Thermal magnetization of the spin-½ Heisenberg antiferromagnet in a field on the simple cubic lattice at T = 16

The infinite simple cubic lattice has a site at each integer (x,y,z). Bonds join sites that differ by (1,0,0), (0,1,0) or (0,0,1). Each site has Pauli matrices σ = (X, Y, Z), and H is the sum of σᵢ·σⱼ over bonds and −Zᵢ over sites. Bound ⟨Z₁⟩, where spin 1 is on the site at (0,0,0), in any equilibrium state at temperature T = 16 that has all of H's symmetries.

Bounds are rounded outwards (lower ones down, upper ones up), unless marked "about". Gaps come from the printed numbers.

In equilibrium no local operator a can lower the free energy, which gives the energy–entropy balance ⟨a†[H,a]⟩/T ≥ ⟨a†a⟩ ln(⟨a†a⟩/⟨aa†⟩). The right side is convex, and so at least its tangent (1 + t)⟨a†a⟩ − c⟨aa†⟩ whenever c ≥ eᵗ.

Number the nearby sites 2 = (1,0,0), 3 = (−1,0,0), 4 = (0,1,0), 5 = (0,−1,0), 6 = (0,0,1), 7 = (0,0,−1), 8 = (2,0,0), 9 = (1,1,0), 10 = (1,−1,0), 11 = (1,0,1), 12 = (1,0,−1). Then [H, X₁] = −2iZ₁Y₂ − 2iZ₁Y₃ + 2iY₁Z₂ + 2iY₁Z₃ − 2iZ₁Y₄ − 2iZ₁Y₅ + 2iY₁Z₄ + 2iY₁Z₅ − 2iZ₁Y₆ − 2iZ₁Y₇ + 2iY₁Z₆ + 2iY₁Z₇ − 2iY₁ and [H, Z₁] = −2iY₁X₂ − 2iY₁X₃ + 2iX₁Y₂ + 2iX₁Y₃ − 2iY₁X₄ − 2iY₁X₅ + 2iX₁Y₄ + 2iX₁Y₅ − 2iY₁X₆ − 2iY₁X₇ + 2iX₁Y₆ + 2iX₁Y₇, and so on. Symmetry, with complex conjugation, reduces the averages needed below to m₁ = ⟨Z₁⟩, m₂ = ⟨X₁X₂⟩, m₃ = ⟨Z₁Z₂⟩, m₄ = ⟨X₂X₃⟩, m₅ = ⟨X₂X₄⟩, m₆ = ⟨Z₂Z₃⟩, m₇ = ⟨Z₂Z₄⟩, m₈ = ⟨X₁X₂Z₃⟩, m₉ = ⟨X₁X₂Z₄⟩, m₁₀ = ⟨Z₁X₂X₃⟩, m₁₁ = ⟨Z₁X₂X₄⟩, m₁₂ = ⟨Z₁Z₂Z₃⟩ and m₁₃ = ⟨Z₁Z₂Z₄⟩. Each inequality is scaled to whole numbers.

For a lower bound:
a = X₁X₂ + Y₁Y₂ − Z₁Z₂ has ⟨a†a⟩ = 3 + 4m₂ − 2m₃, ⟨aa†⟩ = 3 + 4m₂ − 2m₃ and ⟨a†[H,a]⟩ = −80m₂ − 40m₃ − 16m₄ − 64m₅ + 8m₆ + 32m₇, and with t = 0, c = 1 gives −10m₂ − 5m₃ − 2m₄ − 8m₅ + m₆ + 4m₇ ≥ 0.
a = X₁Z₂ − iY₁Z₂ + Z₁X₂ − iZ₁Y₂ has ⟨a†a⟩ = 4 + 4m₁ + 4m₂, ⟨aa†⟩ = 4 − 4m₁ + 4m₂ and ⟨a†[H,a]⟩ = 8 − 32m₁ − 112m₂ − 40m₃ − 16m₄ − 64m₅ − 24m₈ − 96m₉ − 8m₁₀ − 32m₁₁, and with t = −1/8, c = 23/26 gives 14 − 235m₁ − 181m₂ − 65m₃ − 26m₄ − 104m₅ − 39m₈ − 156m₉ − 13m₁₀ − 52m₁₁ ≥ 0.
a = X₁X₂ + iX₁Y₂ + iY₁X₂ − Y₁Y₂ has ⟨a†a⟩ = 4 − 8m₁ + 4m₃, ⟨aa†⟩ = 4 + 8m₁ + 4m₃ and ⟨a†[H,a]⟩ = −16 + 112m₁ − 80m₂ − 96m₃ − 16m₆ − 64m₇ + 16m₈ + 64m₉ + 16m₁₂ + 64m₁₃, and with t = 1/4, c = 9/7 gives −6 + 191m₁ − 35m₂ − 41m₃ − 7m₆ − 28m₇ + 7m₈ + 28m₉ + 7m₁₂ + 28m₁₃ ≥ 0.
a = X₂ + iY₂ − X₁Z₂ − iY₁Z₂ has ⟨a†a⟩ = 4 − 4m₁ − 4m₂, ⟨aa†⟩ = 4 + 4m₁ + 4m₂ and ⟨a†[H,a]⟩ = 48m₁ − 88m₂ − 48m₃ + 8m₄ + 32m₅, and with t = 1/2, c = 5/3 gives 4 + 94m₁ + 43m₂ − 18m₃ + 3m₄ + 12m₅ ≥ 0.
a = X₂ + iY₂ + Z₁X₂ + iZ₁Y₂ has ⟨a†a⟩ = 4 − 4m₃, ⟨aa†⟩ = 4 + 8m₁ + 4m₃ and ⟨a†[H,a]⟩ = 40m₁ − 96m₂ − 40m₃ + 8m₆ + 32m₇ − 8m₁₂ − 32m₁₃, and with t = 1/2, c = 5/3 gives 4 + 95m₁ − 36m₂ + 61m₃ + 3m₆ + 12m₇ − 3m₁₂ − 12m₁₃ ≥ 0.
Added with weights 17, 1, 6, 25, 14, these make 134 + 4591m₁ + 10m₂ + 8m₃ + 15m₄ + 60m₅ + 17m₆ + 68m₇ + 3m₈ + 12m₉ − 13m₁₀ − 52m₁₁ ≥ 0. As no m exceeds 1 in size, m₁ ≥ −392/4591, about −0.085.

For an upper bound:
a = X₁X₂ + Y₁Y₂ − Z₁Z₂ has ⟨a†a⟩ = 3 + 4m₂ − 2m₃, ⟨aa†⟩ = 3 + 4m₂ − 2m₃ and ⟨a†[H,a]⟩ = −80m₂ − 40m₃ − 16m₄ − 64m₅ + 8m₆ + 32m₇, and with t = 0, c = 1 gives −10m₂ − 5m₃ − 2m₄ − 8m₅ + m₆ + 4m₇ ≥ 0.
a = X₁Z₂ + iY₁Z₂ + Z₁X₂ + iZ₁Y₂ has ⟨a†a⟩ = 4 − 4m₁ + 4m₂, ⟨aa†⟩ = 4 + 4m₁ + 4m₂ and ⟨a†[H,a]⟩ = −8 + 48m₁ − 128m₂ − 40m₃ − 16m₄ − 64m₅ + 24m₈ + 96m₉ + 8m₁₀ + 32m₁₁, and with t = −1/4, c = 11/14 gives −5 + 128m₁ − 110m₂ − 35m₃ − 14m₄ − 56m₅ + 21m₈ + 84m₉ + 7m₁₀ + 28m₁₁ ≥ 0.
a = X₁X₂ − iX₁Y₂ − iY₁X₂ − Y₁Y₂ has ⟨a†a⟩ = 4 + 8m₁ + 4m₃, ⟨aa†⟩ = 4 − 8m₁ + 4m₃ and ⟨a†[H,a]⟩ = 16 − 48m₁ − 80m₂ − 64m₃ − 16m₆ − 64m₇ − 16m₈ − 64m₉ − 16m₁₂ − 64m₁₃, and with t = 1/2, c = 5/3 gives 5 − 85m₁ − 15m₂ − 10m₃ − 3m₆ − 12m₇ − 3m₈ − 12m₉ − 3m₁₂ − 12m₁₃ ≥ 0.
a = X₂ − iY₂ + X₁Z₂ − iY₁Z₂ has ⟨a†a⟩ = 4 + 4m₁ − 4m₂, ⟨aa†⟩ = 4 − 4m₁ + 4m₂ and ⟨a†[H,a]⟩ = 16 − 32m₁ − 104m₂ − 48m₃ + 8m₄ + 32m₅, and with t = 1/2, c = 5/3 gives 10 − 88m₁ + 37m₂ − 18m₃ + 3m₄ + 12m₅ ≥ 0.
a = X₂ − iY₂ − Z₁X₂ + iZ₁Y₂ has ⟨a†a⟩ = 4 − 4m₃, ⟨aa†⟩ = 4 − 8m₁ + 4m₃ and ⟨a†[H,a]⟩ = 16 − 40m₁ − 96m₂ − 56m₃ + 8m₆ + 32m₇ + 8m₁₂ + 32m₁₃, and with t = 1/2, c = 5/3 gives 10 − 95m₁ − 36m₂ + 55m₃ + 3m₆ + 12m₇ + 3m₁₂ + 12m₁₃ ≥ 0.
Added with weights 5, 1, 7, 14, 7, these make 240 − 2364m₁ + m₂ + 3m₃ + 18m₄ + 72m₅ + 5m₆ + 20m₇ + 7m₁₀ + 28m₁₁ ≥ 0. As no m exceeds 1 in size, m₁ ≤ 1/6.

Imposing this for every a on k connected sites, at 12 equally spaced t up to ±0.55, with stationarity and positive density matrices on k + 1 sites, is a semidefinite program. Gaps are relative to the last interval's midpoint, 0.0435.
k | shapes of k sites | unknown averages | m₁ ≥ | m₁ ≤ | gap | time
1 | 1 | 3 | −0.244 | 0.294 | 1237% | 0.1 s
2 | 1 | 13 | −0.011 | 0.093 | 239% | 0.2 s
3 | 2 | 97 | 0.008 | 0.079 | 163% | 5 s

At k = 3, the range is [−1.000, 1.000] without the balance inequalities, [−0.020, 0.156] with only the negative t, [0.007, 0.079] with only the positive t, and [0.007, 0.080] with four t up to ±0.45. Leaving out stationarity changes neither end by as much as 0.001. At other temperatures, with the t spaced to suit, it is [0.011, 0.017] at T = 64, [0.016, 0.036] at T = 32, [−0.066, 0.183] at T = 8 and [−0.179, 0.308] at T = 4.